A spin-1 Coulomb problem with Rashba coupling, in an in-plane Zeeman field

In effective atomic units, H = ½p² + 3(S_xp_y − S_yp_x) − 0.25S_x − 1/r, with spin-1 matrices S. Enclose E, the lowest level with even parity under x → −x combined with 2S_x² − 1, in the 2D continuum.

Bounds, including intermediate ones, are rounded outwards (lower ones down, upper ones up). Gaps and percentages come from the printed numbers.

Without the attraction, H₀ has the lowest band ½p² − √((3p_y − 0.25)² + (3p_x)²). At its minimum the spin lies along the field, and the energy is E₀ = −3²/2 − 0.25 = −4.75. Below, a label (m, spin) stands for its normalized projection on the mirror sector, so that m = 0 with +1 has the spinor (|+1⟩ + |−1⟩)/√2.

Absorbing the coupling into a matrix gauge field costs at most (9 + 9)/2, so the diamagnetic inequality gives E ≥ −2 − 9 − 0.25 = −11.25. Giving 0.195p² to the attraction puts its lowest level in this sector, n = 1/2, at −2/0.39. Then the band of H₀ − 0.195p² starts at −3²/1.22 − 0.25 ≥ −7.628. Together, E ≥ −12.757. From above, the trial function e^(−λr) with n, m, spin = 1/2, 0, 0 has ⟨H⟩ = 0.5λ² − 2λ, and λ = 2 gives E ≤ −2.

To prove E ≥ ε, show that H − ε has no negative eigenvalue. For a share t of the kinetic energy, write H − ε = [t(p² + λ²)/2 − 1/r] + W. The bracket is diagonal in the Sturmians, which are Coulomb functions with the common exponent λ and ⟨1/r⟩ = 1. Its entries are tλn − 1, with n = radial nodes + |m| + ½, so only the first few are negative. If W ≥ 0, then W ≥ WP(PWP)⁻¹PW for any projector P (Aronszajn), and with P on a few Sturmians that leaves a finite matrix.

Now P takes all Sturmians with n ≤ N. The upper bound is Rayleigh–Ritz's in the same shells, with its own λ, and both are checked in interval arithmetic.
N | functions | λ | t | lower | upper | gap/binding | seconds, given λ
1/2 | 2 | 4.5 | 0.29 | −9.6 | −2.2 | 2.1 | 0.009
3/2 | 7 | 4 | 0.27 | −8.62 | −7.51 | 0.32 | 0.009
5/2 | 15 | 4 | 0.254 | −8.34 | −8.03 | 0.089 | 0.01
9/2 | 40 | 4 | 0.248 | −8.2301 | −8.2143 | 0.0045 | 0.02
13/2 | 77 | 4 | 0.248 | −8.22412 | −8.22333 | 2.3e-4 | 0.02
19/2 | 155 | 4 | 0.24 | −8.2238071 | −8.2237987 | 2.4e-6 | 0.03
27/2 | 301 | 4 | 0.24 | −8.223803272 | −8.223803255 | 4.9e-9 | 0.1
The binding energy obeys 3.473803255 ≤ E₀ − E ≤ 3.473803272, and relative gaps use its lower end. The earlier lower bounds fall short of the best upper one by 87% (diamagnetic inequality) and 130% (shared kinetic energy).

Keeping only the lowest angular momenta, at N = 13/2 and the same λ, with t searched afresh:
max abs(m) | its weight in ψ at N = 27/2 (uncertified) | lower | upper
0 | 0.6004 | −9.3 | −2.2
1 | 0.3957 | −8.246 | −8.203
2 | 0.0038 | −8.22413 | −8.22329
3 | 5.8e-6 | −8.22412 | −8.22333
4 | 7.0e-9 | −8.22412 | −8.22333

The best Ritz function's moments (uncertified), with the first trial's in brackets, are ⟨1/r⟩ ≈ 5.46 (4.00), ⟨r⟩ ≈ 0.340 (0.500), ⟨S_xp_y − S_yp_x⟩ ≈ −3.62 (0) and ⟨S_x⟩ ≈ 0.285 (0).

Varying the Zeeman field:
Zeeman field | E₀ | binding at least | at most
0 | −4.5 | 3.6871 | 3.6872
0.125 | −4.625 | 3.5715 | 3.5716
0.25 | −4.75 | 3.4738 | 3.4739
0.5 | −5 | 3.3232 | 3.3233
1 | −5.5 | 3.1342 | 3.1344

The sector's lowest level of H + gS_x is concave in g, and its slope is the mean ⟨S_x⟩. So the chords between lower bounds at ±g and E ≤ −8.223803255 enclose that mean.
g | lower at g | lower at −g | mean ≥ | ≤
0.07 | −8.206420470 | −8.246166787 | 0.248 | 0.320
0.007 | −8.221833539 | −8.225822858 | 0.2813 | 0.2886
0.0008 | −8.223575629 | −8.224031567 | 0.28453 | 0.28539